Quantum free energy of a tilted double well at T = 2

With ħ and Boltzmann's constant 1, H = p²/2 + V on the whole line, and V = x⁴ − 4x² + x. Bound F = −T ln Z, where Z = tr e^(−H/T).

Bounds are rounded outwards (lower ones down, upper ones up), and the gaps between them come from the printed numbers, unless stated otherwise.

Take a Gaussian state centred at −14/11 with variances 2/11 in x and 5/2 in p. By Wick, ⟨x⁴⟩ ≈ 4.49013 and ⟨x²⟩ ≈ 1.801653, so ⟨H⟩ ≈ 1.25000 + 4.49013 − 7.20661 − 1.27273 ≈ −2.73921. The variances' product is (n + ½)² = 5/11, and that Bose occupation n gives the entropy S = (n + 1)ln(n + 1) − n ln n ≈ 0.49298. Any state has ⟨H⟩ − TS ≥ F (Gibbs–Bogoliubov), so F ≤ −3.7251.

Oscillator states |n⟩ of frequency 15/4 about −5/4 have ⟨H⟩ ≈ 0.10667n² + 3.4150n − 3.3511, whose lowest values are −3.351, 0.171, 3.906, 7.854, 12.016. By Peierls's inequality their Boltzmann factors sum to at most Z, so all those with n ≤ 39 together give F ≤ −3.7201.

From below, V = (2/3)x² + x − 49/9 + P with P = (x² − 7/3)² ≥ 0. Dropping P lowers every level, and leaves a harmonic well with floor −419/72 at −3/4 and ω² = 4/3. The floor plus T ln(2 sinh(ω/2T)), about −5.81944 − 1.07091, gives F ≥ −6.8904.

Golden–Thompson, tr e^(A+B) ≤ tr e^A e^B, puts F above its classical value: Z ≤ √(T/2π) ∫e^(−V/T). The first factor is 0.56419, and interval arithmetic puts the integral at most 18.038, so F ≥ −4.6403. Keeping ω²(x + 2/3)²/2 with the kinetic energy, for ω = 4/3, Mehler's kernel gives Z ≤ √(ω/(2π sinh(ω/T))) ∫exp((κ(x + 2/3)² − V)/T) with κ = ω²/2 − Tω tanh(ω/2T) ≈ 0.03152. The first factor is 0.54397, and with κ unrounded the integral is at most 18.399, so F ≥ −4.6069.

Jensen's inequality for paths about their centroid (Feynman–Hibbs) smears V with variance 1/(12T) = 1/24 into x⁴ − (15/4)x² + x − 31/192. The same formula then bounds Z from below, with an integral of at least 15.7096, so F ≤ −4.3638. Binding paths to their centroid with frequency ω = 7/2 (Feynman–Kleinert) cuts the variance to v = (T/ω²)(u coth u − 1) ≈ 0.039684, where u = ω/2T, and adds T ln(sinh u/u) − ω²v/2 ≈ 0.00593. The potential is then about x⁴ − 3.762x² + x − 0.1481. Unrounded, it gives an integral of at least 15.7627, so F ≤ −4.3705.

Another split, picked for its gap in a larger basis, is V = 6x² + x − 25 + P with P = (x² − 5)². Now keep P, and let Π project on the harmonic well's lowest states. The levels of ΠHΠ bound F from above. Replacing P by the smaller PΠ(ΠPΠ)⁻¹ΠP (Bazley–Fox) bounds it from below, and changes only finitely many harmonic levels, so the rest sum exactly. Gaps are relative to the estimated mean energy above V's minimum, Δ ≈ 3.30.
states | F ≥ | F ≤ | gap/Δ | time
2 | −16.858 | −0.845 | 485% | <0.01 s
4 | −10.444 | −2.700 | 235% | <0.01 s
6 | −5.708 | −3.837 | 57% | <0.01 s
8 | −4.465 | −4.287 | 5.4% | <0.01 s
12 | −4.3765 | −4.3743 | 0.067% | <0.01 s
16 | −4.376067 | −4.376018 | 0.0015% | <0.01 s
24 | −4.3760577 | −4.3760576 | 3.0×10⁻⁶% | <0.01 s
With 12 states the first levels lie in [−3.4412, −3.4403], [−0.9957, −0.9951], [−0.063, −0.058], [1.734, 1.740], [3.62, 3.65]. With the first split, 12 states would leave an unrounded gap of 2.1% of Δ. That split's harmonic bound beats the first row's lower bound.

These are the bounds on F over a range of temperatures, with each simple method's parameters chosen anew.
T | harmonic: F ≥ | classical: F ≥ | Mehler: F ≥ | 24 states | Gaussian: F ≤ | Peierls: F ≤ | Hibbs: F ≤ | Kleinert: F ≤
8 | −19.997 | −15.266 | −15.243 | [−15.196, −15.193] | −13.562 | −14.245 | −15.194 | −15.194
4 | −10.639 | −7.409 | −7.383 | [−7.282, −7.281] | −5.851 | −6.369 | −7.279 | −7.280
2 | −6.891 | −4.641 | −4.607 | [−4.377, −4.376] | −3.725 | −3.720 | −4.363 | −4.370
1 | −5.522 | −4.114 | −4.048 | [−3.561, −3.560] | −3.425 | −3.425 | −3.486 | −3.543
1/2 | −5.110 | −4.387 | −4.232 | [−3.446, −3.445] | −3.404 | −3.403 | −3.107 | −3.416